12 repelling beads joined by 16 springs

Classical beads a to l move in a plane. Each of the springs ab, bc, bf, cd, cg, cj, de, df, fg, fj, gh, gk, hi, hj, jk, kl has the energy r²/2, and each of the 66 pairs of beads adds 1/r, r being their distance. Springs can cross. Enclose the lowest energy E₀.

Bounds are rounded outwards (lower ones down, upper ones up), the best c down, and energies in other dimensions up. Unless stated otherwise, gaps come from the printed bounds.

For any w > 0, 1/r ≥ m(w) − wr²/2 with m = (3/2)w^(1/3), and equality at w = 1/r³. Giving each pair a weight w leaves Σ m(w) plus a quadratic form in the positions, with the matrix Ω = L − L(w), where L is the springs' graph Laplacian and L(w) that of the weights. So Ω ⪰ 0 proves E₀ ≥ Σ m(w).

Equal weights. The degrees are 1, 3, 4, 3, 1, 4, 4, 3, 1, 4, 3, 1, and det(λ − L) = λ(λ − 4)²(λ² − 4λ + 2)²(λ² − 6λ + 6)(λ³ − 10λ² + 22λ − 8). Its lowest nonzero root, 0.4525, must cover the eigenvalue 12w of L(w), so w = 0.0377 (rounded down) and E₀ ≥ 33.19.

Paths. There are 16, 20, 16, 10, 4 pairs at graph distances D = 1, 2, 3, 4, 5. Try w = c/D³. By Cauchy–Schwarz a pair's r² is at most D times the sum of r² along a shortest path, so it loads each spring there by c/D², shared equally among such paths. The loads, divided by c, are
bc bf cd df gh gk hj jk: 1 + (11/4)/4 + 3/9 + (5/2)/16 + 1/25 = 2.2171
cg cj fg fj: 1 + (5/2)/4 + 3/9 + 2/16 + 1/25 = 2.1233
ab de hi kl: 1 + 2/4 + 3/9 + 3/16 + 2/25 = 2.1008
Loads up to 1 keep Ω ⪰ 0, so c ≈ 0.4510. The unrounded c gives m ≈ 1.1504, 0.5752, 0.3835, 0.2876, 0.2301 and E₀ ≥ 39.84. Testing Ω directly allows c = 0.5162, for 41.67.

Free weights. E is convex in the Gram matrix of the beads, so its minimum in 11 dimensions is easy to find, and its unrounded distances give the best w, here rounded down.
pairs | D | r | w | m | r in 2D
ab de hi kl | 1 | 1.317 | 0.437 | 1.1383 | 1.32
bc bf cd df gh gk hj jk | 1 | 1.378 | 0.382 | 1.0884 | 1.11–1.64
cg cj fg fj | 1 | 1.347 | 0.409 | 1.1134 | 1.20–1.46
ac af ce ef gi gl ij jl | 2 | 2.650 | 0.0537 | 0.5659 | 2.40–2.95
bd hk | 2 | 1.882 | 0.149 | 0.7952 | 1.73
bg bj ch ck dg dj fh fk | 2 | 2.292 | 0.0831 | 0.6546 | 2.26–2.56
cf gj | 2 | 0.984 | 1.04 | 1.5197 | 0.84
ad be hl ik | 3 | 2.978 | 0.0378 | 0.5034 | 2.79
ag aj ci cl eg ej fi fl | 3 | 3.531 | 0.0227 | 0.4247 | 3.45–3.86
bh bk dh dk | 3 | 3.198 | 0.0305 | 0.4687 | 3.24–3.67
ae il | 4 | 3.789 | 0.0183 | 0.3953 | 3.51
ah ak bi bl di dl eh ek | 4 | 4.363 | 0.012 | 0.3434 | 4.30–4.96
ai al ei el | 5 | 5.432 | 0.00624 | 0.2762 | 5.18–6.26
Ω has the diagonal 0.318, 1.361, 1.059, 1.361, 0.318, 1.059, 1.059, 1.361, 0.318, 1.059, 1.361, 0.318, and exact elimination finds only the positive pivots 0.318, 0.363, 0.297, 0.897, 0.003, 0.04, 0.175, 0.645, 0.002, 0.03, 0.007. So E₀ ≥ 44.03. Weights of 14 digits (0.01 s) give 44.06, and with the best of 150 descents in 2D,
44.06 ≤ E₀ ≤ 44.71.

Relative to the upper bound, the gap is 26% with equal weights, 11% with paths, 6.8% with the best c and 1.5% with free weights. The relaxed optimum spans 5 dimensions (numerically), with Σx² = 32.1, 8.95, 8.95, 0.484, 0.484 along its principal axes. The trial has Σx² = 38.8, 16.0. Of the gap, from unrounded values, 2.3% is the quadratic form Ω, and the tangents lose 97.7%, led by the rows of bc (51.4%), cf (11.2%) and ac (7.7%). The best energies found in 1D (59.47) and in 3D (44.13) obey the same bound.